A random-field ferromagnet on the square lattice, repeating every 24 sites

The infinite square lattice consists of the integer points (x, y), with metric R² = x² + y². Spins σ = ±1 have H = −Σ J σσ′ − Σ η σ, with bonds on the pairs at R² = 1. The couplings have periods (6,0) and (0,4). Counting x from 0 along each row, the rows y = 0 to 3 of a cell are abcdef, ghijkl, mnopqr, stuvwx. Two letters name a bond, which may cross into the next cell. Unless listed, J = 1 and η = 0.

Sample 1: η = 1 on w; η = −2 on r; η = 2 on e, f; η = −4 on i, u; η = 4 on x.
Sample 2: η = −1 on g, i, n, r; η = 1 on j, w; η = −2 on b, h, s; η = 2 on l, v; η = −3 on d, x; η = −4 on c; η = 4 on e, p, u.
Sample 3: η = 1 on m; η = −2 on a, b; η = −3 on p; η = 3 on j, l, r; η = −4 on i; η = 4 on v.
Sample 4: η = −3 on j; η = 3 on e, g, m; η = 4 on a.

Bound each sample's ground-state energy per cell, E₀, over all configurations of the infinite lattice.

Per cell, E = −S + 2W, where S is the sum of the strengths |J| and |η|, and W is that sum over the broken (positive) terms. A path of bonds between opposite fields, written [a…b], must break a bond or an end's field. If such paths are weighted so that those through each term add to at most its strength, their total weight is at most W. Those tried here repeat no letter and have at most 6 terms.

Sample 1 has S = 67. Its shortest candidate has 3 terms ([rx]), and the best weights give W ≥ 1. Breaking rx in every cell would pay for it, but gives [flr] no break. Allowing up to 4, 5, 6 terms (6, 23, 78 candidates) gives 3, 6, 8.
The certificate puts weight 1 on [rx], [flr], [ekji], [edci], [uvwx], [utsx], [fabhi], [iopqw]. So E₀ ≥ −67 + 2·8 = −51.
Setting σ = +1 only on e, f, w, x breaks af, de, ek, fl, qw, rx, sx, vw, so W = 8 and E₀ = −51. The shortest paths proved 13% of W.

Sample 2 has S = 86. Its shortest candidates have 3 terms ([cu], [de], [dj], [dv], [gl], [ij], [lr], [wx]), and the best weights give W ≥ 7. Breaking cu, de, dv, gl, lr, wx, j in every cell (a single letter is a field) would pay for these, but gives [btu] no break. Allowing up to 4, 5 terms (40, 145 candidates) gives 13, 14.
The certificate puts weight 1 on [cu], [dj], [dv], [de], [lr], [wx], [efx], [iou], [nop], [stu], [bafl], [cijp], [eklg], [pqrx]. So E₀ ≥ −86 + 2·14 = −58.
Setting σ = +1 only on e, j, k, p, q, u, v, w breaks cu, de, dj, dv, ef, ij, kl, op, ou, qr, tu, wx, l, so W = 14 and E₀ = −58. The shortest paths proved 50% of W.

Sample 3 has S = 73. Its shortest candidates have 3 terms ([ij], [jp], [pv]), and the best weights give W ≥ 3. Breaking ij, jp, pv in every cell would pay for these, but gives [agm] no break. Allowing up to 4, 5 terms (8, 53 candidates) gives 6, 11.
The certificate puts weight 1 on [ij], [jp], [pv], [pqr], [agmr], [asxr], [btnm], [bafl], [iouv], [icdv], [ihgl]. So E₀ ≥ −73 + 2·11 = −51.
Setting σ = +1 on the whole cell breaks a, b, i, p, so W = 11 and E₀ = −51. The shortest paths proved 27% of W.

Sample 4 has S = 64. Its shortest candidates have 4 terms ([edj], [ekj]), and the best weights give W ≥ 2. Breaking de, ek in every cell would pay for these, but gives [ghij] no break. Allowing up to 5 terms (4 candidates) gives 3.
The certificate puts weight 1 on [ekj], [edj], [ghij]. So E₀ ≥ −64 + 2·3 = −58.
Setting σ = +1 on the whole cell breaks j, so W = 3 and E₀ = −58. The shortest paths proved 67% of W.

All this took 0.2 s, with the cell's paths already listed.